Lower bounds from spin-reflection positivity for a seven-site cluster with 11 bonds in the attractive Hubbard model

The seven sites have one orbital each, and the 11 bonds are 1–2–3–4–5, 1–3, 2–4, 2–5, 2–6, 2–7, 3–6 and 3–7. The Hamiltonian is H = −t Σ hᵢⱼ + U Σ nᵢ↑nᵢ↓, where hᵢⱼ = Σσ (c†ᵢσ cⱼσ + h.c.) hops along a bond. Here t = −1 and U = −1, so energies are in units of |t|.

E(N) is the lowest energy of this finite lattice model with N electrons. We certify E(4) and its even neighbours.

Bounds are rounded outwards (lower ones down, upper ones up), unless marked ≈. Differences and percentages come from the printed numbers, and errors marked < are rounded up.

Every multiplet of 4 electrons has a state with two of each spin. Its amplitudes form a 21×21 matrix W, indexed by the up and down occupations a and b. H acts as L(W) = TW + WT + D∘W, where T is the one-body operator for two spinless fermions, ∘ multiplies entries and D(a, b) = −a·b. So D is minus a Gram matrix.

Replacing a Hermitian W by |W| can't raise that term and changes no other, so some lowest state has W₀ ⪰ 0 (Lieb). If W ≻ 0 and L(W) ⪰ eW, then E(4) tr(W₀W) = tr(W₀L(W)) ≥ e tr(W₀W). This matrix form of Barta's bound needs only 21×21 factorizations for 441 amplitudes. The one-electron levels are −2.376, −1.546, −0.532, 0 (twice), 0.854 and 3.599. W = 1 has L(W) = 2T − 2, so the lowest two give e ≈ 2×(−3.922) − 2 = −9.844. The best determinant found gives −8.59966 and a converged Lanczos vector −8.66128. Errors below are measured from the latter, as shares of the correlation energy between the two, 0.06162.

The matrix exp(−βT) is a number-projected BCS state, and multiplying its entries by exp(−gD), a Gutzwiller factor, keeps it positive. With tr W² = 1 and δ = 10⁻⁷ added to the diagonal, the largest e and the Rayleigh quotient bracket E(4) (a dash is below −100):

β | g = 0 | g = 0.05 | g = 0.1 | g = 0.2 | g = 0.3
0.3 | [−9.14, −6.0] | [−9.16, −5.9] | [−9.18, −5.7] | [−9.22, −5.5] | [−9.26, −5.3]
0.5 | [−8.97, −7.1] | [−8.97, −7.0] | [−8.98, −6.9] | [−9.02, −6.7] | [−9.07, −6.5]
0.7 | [−18.1, −7.76] | [−8.96, −7.70] | [−8.87, −7.6] | [−8.91, −7.4] | [−8.96, −7.2]
1.5 | [–, −8.53] | [−20, −8.54] | [−9.35, −8.55] | [−8.747, −8.51] | [−8.82, −8.42]
3 | [–, −8.575] | [−32, −8.608] | [−17.1, −8.629] | [−12.1, −8.635] | [−10.8, −8.590]
10 | [–, −8.55] | [−81, −8.594] | [–, −8.617] | [–, −8.628] | [–, −8.589]

The best lower bound here, at β = 1.5 and g = 0.2, errs by 139%, and the best upper bound, at β = 3 and g = 0.2, by 43%. The latter state's own lower bound is worse than that of W = 1. Lanczos vectors grown from W = 1 needn't be positive, so δ is tuned for their lower bounds.

steps | least eigenvalue of W | δ | E(4) ≥ | error | E(4) ≤ | error
4 | −0.05 | 0.1 | −8.88 | 355% | −7.932 | >1000%
8 | −0.008 | 0.03 | −8.712 | 82% | −8.6552 | 9.9%
12 | −6×10⁻⁴ | 0.01 | −8.685 | 38% | −8.66101 | 0.44%
16 | 6×10⁻⁵ | 3×10⁻⁴ | −8.66214 | 1.4% | −8.66128 | <0.02%

After 39 Lanczos steps, W's eigenvalues begin 0.991, 0.108, 0.053, 0.031 and 0.031. With δ = 10⁻⁷ it proves −8.66129 ≤ E(4) ≤ −8.66128, in <0.01 s. Other sectors go the same way.

N | size of W | free electrons | E(N) ≥ | E(N) ≤ | E(N) − E(N − 2)
2 | 7 | −4.752 | −4.9647 | −4.9646 | –
4 | 21 | −7.844 | −8.6613 | −8.6612 | [−3.6967, −3.6965]
6 | 35 | −8.908 | −10.6520 | −10.6519 | [−1.9908, −1.9906]
8 | 35 | −8.908 | −11.6609 | −11.6608 | [−1.0090, −1.0088]

So at N = 4 the next pair costs 1.7057 to 1.7061 more than the last, against 2.028 for free electrons.